Two-sided bounds on the π ionization energies of 1H-benzotriazole

1H-Benzotriazole, C₆H₅N₃, has the SMILES c1ccc2[nH]nnc2c1, whose order numbers its heavy atoms. It is held planar, with these (y, z) in Å: C1 (0.94, −1.63), C2 (−0.48, −1.72), C3 (−1.28, −0.59), C4 (−0.62, 0.65), N5 (−1.03, 1.95), N6 (0.05, 2.79), N7 (1.13, 2.09), C8 (0.78, 0.75), C9 (1.58, −0.40). Hydrogens lie on the outer bisectors, with C–H = 1.09 Å and N–H = 1.01 Å. Ĥ is the Coulomb Hamiltonian of 8 of its 10 valence π electrons (54 electrons in all are frozen) in 8 orbitals: π₂² π₃² π₄² π₅² of Hartree–Fock (RHF) in 6-31G, and the 4 virtual π combinations closest to the STO-3G space. Its rounded integrals define a finite-basis problem, not the continuum one. Energies are in eV, with totals counted from E(RHF) = −393.238 Eh. The Fock levels are π₂ −13.62 (19% each on C1 and C2), π₃ −12.44 (32% on N7), π₄ −9.37, π₅ −9.02 (25% on C3), π₆ 4.06 (29% on N6), π₇ 6.17, π₈ 7.24 (23% on N7) and π₉ 12.06 (19% on C8). Percentages are uncertified weights of orbitals on atoms and, below, of vectors in excitations i → a of the RHF determinant (only the largest are listed).

ψ is the lowest of 1764 ¹A′ states (in Cs). Bound the vertical ionization energies I₁ ≤ I₂ ≤ …, counted within each symmetry, to ²A″ states of C₆H₅N₃⁺ in the same orbitals, with trial spaces of up to n + 1 holes and n particles (1h, 2h1p, …) and sharp floors under higher levels. Bounds are rounded outwards. Widths are taken from the printed bounds; other table entries, intermediate steps and diagnostics use unrounded values.

As exceptions, the intervals for I + ε and comparisons between bounds come from the printed numbers. In the tables, the Ritz value θ₁ is an upper bound, and so is rounded up.

A converged Temple bound fixes ψ's energy at −2.3630. Counted from there, Ritz values θ_j are upper bounds on I_j. Let W be the Gram matrix of their residuals, with W₁₁ = σ₁². Let β_m be level m + 1, rounded down after an untimed diagonalization and proved by a Cholesky factorization, so that I_(m+1) ≥ β_m. If θ_m < β_m, the eigenvalues of the m×m matrix θ_j δ_jk − W_jk/√((β_m − θ_j)(β_m − θ_k)) are lower bounds on I₁ to I_m (Lehmann; Temple for m = 1).

²A″ has 2352 states, beginning with 87% π₅ hole, 87% π₄ hole, 82% π₃ hole and 68% π₂ hole, and β₁ = 9.43, β₂ = 12.07 and β₃ = 12.44. The bare π₅ hole has θ = 9.025 + 2.363, and 23% of its variance is from 2h1p terms; its largest part is 4.7% π₂ π₄ → π₇. At 4h3p, θ₁ = 9.118, θ₂ = 9.495, W₁₁ = 2.403, W₂₂ = 2.445 and |W₁₂| = 0.2582. Temple gives I₁ ≥ 9.118 − 2.403/(9.43 − 9.118) > 1.40. For m = 2 the diagonal is 9.118 − 2.403/2.952 = 8.30 and 9.495 − 2.445/2.575 = 8.55, and the coupling 0.2582/√(2.952×2.575) = 0.0937, so I₁ ≥ 8.27 and I₂ ≥ 8.57.
space | size | ms | θ₁ | σ₁ | I₁ ≥ (m = 1) | I₁ ≥ (m = 2) | I₁ ≥ (m = 3) | I₂ without β₁ | I₃ without β₂
1h | 4 | 19 | 11.39 | 6.93 | – | −125 | – | [−58.97, 11.74] | ≤ 14.81
2h1p | 68 | 18 | 10.59 | 5.93 | – | −22.40 | – | [−12.97, 11.01] | ≤ 13.87
3h2p | 412 | 44 | 9.22 | 2.33 | −15.58 | 7.28 | −27.10 | [7.51, 9.59] | [7.74, 12.28]
4h3p | 1176 | 310 | 9.12 | 1.55 | 1.40 | 8.27 | 1.09 | [8.57, 9.50] | [8.68, 12.16]
5h4p | 1940 | 2000 | 9.067 | 0.363 | 8.704 | 9.022 | 9.027 | [9.400, 9.442] | [11.67, 12.08]
6h5p | 2284 | 2700 | 9.0644 | 0.173 | 8.9827 | 9.0543 | 9.0554 | [9.429, 9.441] | [11.93, 12.08]
At 3h2p, m = 2 is 13 times as tight as Temple.

The best bounds, including those from β, compare with Koopmans' theorem (ε is the Fock level, as rounded) as follows, for the distinct tabulated levels enclosed to within 2 eV:
state | largest part | I | width/I | Koopmans' −ε | I + ε
1 ²A″ | 87% π₅ hole | [9.0554, 9.0644] | 0.099% | 9.02 | [0.0354, 0.0444]
2 ²A″ | 87% π₄ hole | [9.43, 9.441] | 0.12% | 9.37 | [0.060, 0.071]
3 ²A″ | 82% π₃ hole | [12.07, 12.08] | 0.083% | 12.44 | [−0.37, −0.36]